Forces and potentials from energy bounds for ¹A′ and ³A′ in BeHeH⁵⁺ (isosceles triangle with apex angle 120°, R = 0.6 bohr)

Two electrons move in the continuum around fixed nuclei: Be and H are each a distance R from He, at an angle of 120°, where R = 0.6. In atomic units Ĥ = h₁ + h₂ + 1/r₁₂, with h = −∇²/2 − 4/r_Be − 2/r_He − 1/r_H. Energies omit the nuclear repulsion, 2/0.6 + 8/0.6 + 4/1.0392 ≈ 20.516. The point group is Cs, with Be at (0.31, 0, 0), He at (−0.27, −0.14, 0) and H at (−0.69, 0.29, 0). In each of the sectors ¹A′ (totally symmetric) and ³A′, the levels are E₀ ≤ E₁ ≤ …, with each multiplet counted once. What does an enclosure of E₀ prove about the exact state?

Bounds are rounded outwards (lower ones and ρ down, upper ones up), and the factor 2λ + 2c − s is rounded up. Relative widths come from the printed numbers.

Certified lower bounds on the levels of h include −12.552 (1a′), −7.049 (2a′), −5.066 (3a′) and −4.199 (4a′). Their sums bound the levels of Ĥ, as the repulsion is positive. Bazley's projection, 1/r₁₂ ≥ (Q r₁₂ Q)⁻¹ with Q spanned by the pairs of 27 orbitals, restores part of it:

sector | some low configurations without repulsion | Bazley's E₀ ≥ | Bazley's E₁ ≥
¹A′ | (1a′)² −25.104, 1a′ 2a′ −19.601, 1a′ 3a′ −17.618 | −22.935 | −17.983
³A′ | 1a′ 2a′ −19.601, 1a′ 3a′ −17.618, 1a′ 4a′ −16.751 | −18.409 | −16.542

A normalized ψ of K correlated Gaussians has λ = ⟨Ĥ⟩ and r = (Ĥ − λ)ψ. Even with half its kinetic energy, h is certified to stay above −21. So with T the electrons' kinetic energy and any s > 0, Ĥ + c ≥ (T + s)/2 for c = 42 + s/2. Given ρ ≤ E₁ and μ ≥ ⟨r|(Ĥ + c)⁻¹|r⟩, the weighted Temple inequality bounds λ − E₀ by ε = μ(ρ + c)/(ρ − λ). Where Bazley's bound on E₀ is closer, ε is the distance to that. The part χ of ψ orthogonal to the exact state lies above ρ and has ⟨χ|Ĥ − E₀|χ⟩ ≤ ε, so ‖χ‖² ≤ b = ε/(ρ − λ) and ⟨χ|T|χ⟩ ≤ τ = 2ε + (2λ + 2c − s)b. By hydrogen's inequality ⟨χ|1/r|χ⟩ ≤ ‖χ‖‖∇χ‖, its 1/r₁₂ is at most √(bτ), and its Σ1/r over both electrons twice that. For an operator A ≥ 0, √⟨A⟩ obeys the triangle inequality, so the exact mean lies between the two values (√⟨ψ|A|ψ⟩ ± √⟨χ|A|χ⟩)², once the larger is divided by 1 − b. Each step is rounded outwards, with μ covering the rounding of λ, and each ± has one more unit in its last digit for the rounding of the root before it.

¹A′ has ρ = −17.983, s = 10 and c = 47. Some smaller bases give:

K | λ | μ | ε | b | τ | √(T in ψ) ± √τ | exact T
32 | −22.7774 | 0.00398 | 0.0241 | 0.00503 | 0.242 | 3.735 ± 0.493 | [10.5, 18.0]
64 | −22.77879 | 0.000493 | 0.00299 | 0.000624 | 0.0300 | 3.735 ± 0.175 | [12.6, 15.3]
128 | −22.778969 | 4.52×10⁻⁵ | 0.000274 | 5.72×10⁻⁵ | 0.00275 | 3.7352 ± 0.0526 | [13.56, 14.35]

At K = 256 (67 s), λ = −22.7789838 and μ = 6.66×10⁻⁶. Rounding up, ε = 0.0000403, b = 0.0000403/4.7959838 = 8.41×10⁻⁶, τ = 2·0.0000403 + 38.45·8.41×10⁻⁶ = 0.000404 and √(bτ) = 5.83×10⁻⁵.

A | mean in ψ | its root ± √(bound in χ) | exact mean | relative width
T | 13.95177 | 3.7352 ± 0.0202 | [13.80, 14.11] | 2.2%
1/r₁₂ | 2.183315 | 1.47760 ± 0.00765 | [2.160, 2.206] | 2.1%
Σ1/r_Be | 7.15822 | 2.6755 ± 0.0109 | [7.10, 7.22] | 1.7%
Σ1/r_He | 4.03240 | 2.0081 ± 0.0109 | [3.988, 4.077] | 2.2%
Σ1/r_H | 2.21640 | 1.4888 ± 0.0109 | [2.184, 2.250] | 3.0%

³A′ has ρ = −16.542, s = 10 and c = 47. Some smaller bases give:

K | λ | μ | ε | b | τ | √(T in ψ) ± √τ | exact T
32 | −18.385 | 0.00992 | 0.024 | 0.0131 | 0.667 | 3.693 ± 0.818 | [8, 21]
64 | −18.3892 | 0.00158 | 0.0198 | 0.0108 | 0.550 | 3.693 ± 0.743 | [8, 20]
128 | −18.38984 | 0.000153 | 0.00253 | 0.00137 | 0.0698 | 3.693 ± 0.266 | [11.7, 15.7]

At K = 256 (65 s), λ = −18.389894 and μ = 1.92×10⁻⁵. Rounding up, ε = 0.000317, b = 0.000317/1.847894 = 0.000172, τ = 2·0.000317 + 47.23·0.000172 = 0.00876 and √(bτ) = 0.00123.

A | mean in ψ | its root ± √(bound in χ) | exact mean | relative width
T | 13.64086 | 3.6934 ± 0.0937 | [12.9, 14.4] | 11%
1/r₁₂ | 1.17500 | 1.0840 ± 0.0352 | [1.09, 1.26] | 14%
Σ1/r_Be | 5.51768 | 2.3490 ± 0.0497 | [5.28, 5.76] | 8.7%
Σ1/r_He | 4.16266 | 2.0403 ± 0.0497 | [3.96, 4.37] | 9.8%
Σ1/r_H | 2.80969 | 1.6762 ± 0.0497 | [2.64, 2.98] | 12%

The total energy E is E₀ ∈ [λ − ε, λ] plus the centres' own [20.5156, 20.5157]. The virial theorem gives the force on a uniform stretch, −R dE/dR = E + ⟨T⟩:

state | E | E + ⟨T⟩ | dE/dR | the frame tends to
¹A′ | [−2.2635, −2.2632] | [11.5365, 11.8468] | [−19.75, −19.22] | expand
³A′ | [2.1253, 2.1259] | [15.0253, 16.5259] | [−27.6, −25.0] | expand

The exact means are ordered (with overlapping ones in braces) as follows.
T: {³A′, ¹A′}
1/r₁₂: ³A′ < ¹A′
Σ1/r_Be: ³A′ < ¹A′
Σ1/r_He: {³A′, ¹A′}
Σ1/r_H: ¹A′ < ³A′